The vertical singlet–triplet gap of phthalazine, by partitioning

Phthalazine, C₈H₆N₂, has the SMILES c1ccc2cnncc2c1, whose order numbers its heavy atoms. It is held planar, with these (y, z) in Å and their images under y → −y: C1 (−0.71, 2.02), C3 (1.41, 0.83), C4 (0.71, −0.40), C5 (1.33, −1.68), N6 (0.68, −2.82). Hydrogens lie on the outer bisectors, with C–H = 1.09 Å. Ĥ is the Coulomb Hamiltonian of 8 of its 10 valence π electrons (60 electrons in all are frozen) in 8 orbitals: π₂² π₃² π₄² π₅² of Hartree–Fock (RHF) in 6-31G, and the lowest 4 of the 5 virtual π combinations closest to the STO-3G space. Its rounded integrals define a finite-basis problem, not the continuum one. Energies are in mEh, with totals counted from E(RHF) = −415.124 Eh. The Fock levels are π₂ −507 (16% each on C1 and C2), π₃ −427 (20% each on C5 and C8), π₄ −368 (21% each on C4 and C9), π₅ −334 (22% each on C10 and C3), π₆ 132 (19% each on C5 and C8), π₇ 155 (20% each on C4 and C9), π₈ 259 (17% each on C10 and C3) and π₉ 322 (19% each on C1 and C2). Percentages are uncertified weights of orbitals on atoms and, below, of vectors in excitations i → a of the RHF determinant (only the largest are listed). The active orbitals are then relaxed to minimize the mean energy of the two states below (CASSCF), and keep their names.

Bound G = E(triplet) − E(singlet) between the lowest states of each spin in these orbitals (labels in C₂v), from growing sets of perturbatively selected configurations. Bounds are rounded outwards. Widths are taken from the printed bounds; other table entries, intermediate steps and diagnostics use unrounded values.

As an exception, the bounds on G come from the printed bounds on the two energies. The Ritz bound U is rounded up.

Each set starts from the heaviest configuration in its spin's lowest state, as found by an untimed diagonalization. The kept configurations give a Ritz bound U, with residual r. Replacing Ĥ's block among the others by anything smaller gives a lower bound, as a small Schur complement. Two choices are a flat floor q, and a scaled diagonal U + κ(D − U), with D each configuration's mean energy. The best q and κ are found from that whole block, and proved by Cholesky factorizations. For small r, the scaled bound is usually about U − e₂/κ, where e₂ = Σr²/(D − U) is the second-order correction.

The singlet (900 ¹A₁ states) starts from RHF's occupations. Its largest second-order terms are 12.2 (π₄ π₅ → π₆ π₇), 7.45 (π₃ π₅ → π₆ π₈) and 6.45 (π₃ π₄ → π₇ π₈). With a residual norm of 245.24 and q = 101, the flat bound is 51.39 − √(49.61² + 245.24²) ≈ −198.9.
kept | ms | U | ‖r‖ | q | flat bound | e₂ | κ | scaled bound | state that limits κ
1 | 240 | 1.8 | 245 | 101 | −198.9 | 85.0 | 0.21 | −178.7 | 27% π₄ → π₆
6 | 270 | −22.8 | 225 | 102 | −201.9 | 62.1 | 0.26 | −169.7 | 28% π₅ → π₇
20 | 250 | −58.3 | 166 | 107 | −171.8 | 27.4 | 0.31 | −133.4 | 27% π₄ → π₆
78 | 240 | −82.3 | 93.1 | 164 | −127.3 | 6.30 | 0.47 | −97.5 | 28% π₅ → π₇
176 | 270 | −87.4 | 59.0 | 329 | −97.8 | 2.30 | 0.57 | −92.0 | 2.9% π₃ π₅² → π₆² π₉
405 | 460 | −89.64 | 29.6 | 447 | −91.61 | 0.521 | 0.68 | −90.48 | 4.7% π₂ π₃² → π₆² π₈
With 176 kept, the scaled bound is 1.8 under the uncertified −90.231, and the flat one 7.6. Plain U − e₂ is no bound: with 1 kept it gives −83.2, above that −90.231.

The triplet (1184 ³B₂ states) starts from π₅ → π₆. Left outside is a state that is 77% π₄ → π₇, too low for a useful κ. With a residual norm of 249.04 and q = 102, the flat bound is 133.65 − √(31.65² + 249.04²) ≈ −117.4.
kept | ms | U | ‖r‖ | q | flat bound | e₂ | κ | scaled bound | state that limits κ
1 | 250 | 165.3 | 249 | 102 | −117.4 | – | – | – | 77% π₄ → π₇
7 | 520 | 132.2 | 238 | 161 | −98.5 | 88.9 | 0.10 | −80.5 | 39% π₃ → π₆
24 | 490 | 100.4 | 203 | 164 | −91.9 | 53.5 | 0.20 | −49.4 | 28% π₃ → π₆
81 | 520 | 62.3 | 147 | 178 | −60.9 | 21.2 | 0.36 | 3.2 | 60% π₃ → π₆
224 | 540 | 43.7 | 89.9 | 356 | 10.8 | 6.48 | 0.54 | 29.6 | 5.3% π₄² → π₇ π₈
533 | 990 | 37.5 | 46.7 | 444 | 30.5 | 1.48 | 0.66 | 34.9 | 4.6% π₃ π₄² π₅ → π₆² π₇ π₈
With 224 kept, the scaled bound is 6.1 under the uncertified 35.693, and the flat one 25. Plain U − e₂ is no bound: with 7 kept it gives 43.3, above that 35.693. Ignoring the signs outside the kept 224, as Gershgorin's discs do, would cut κ from 0.54 to −0.76.

Factorizations show that no other symmetry of either spin in this space falls below its bound. Row by row, with the better lower bound, G lies in [−119.2, 344.0], [−57.7, 301.9], [8.9, 233.8], [85.5, 159.8], [117.0, 135.7] and [124.54, 127.98]. The last is [3.388, 3.483] eV, with a width of 2.7% of the uncertified |G| = 125.9 mEh. In this space the singlet is lower, as row 3 is the first to show.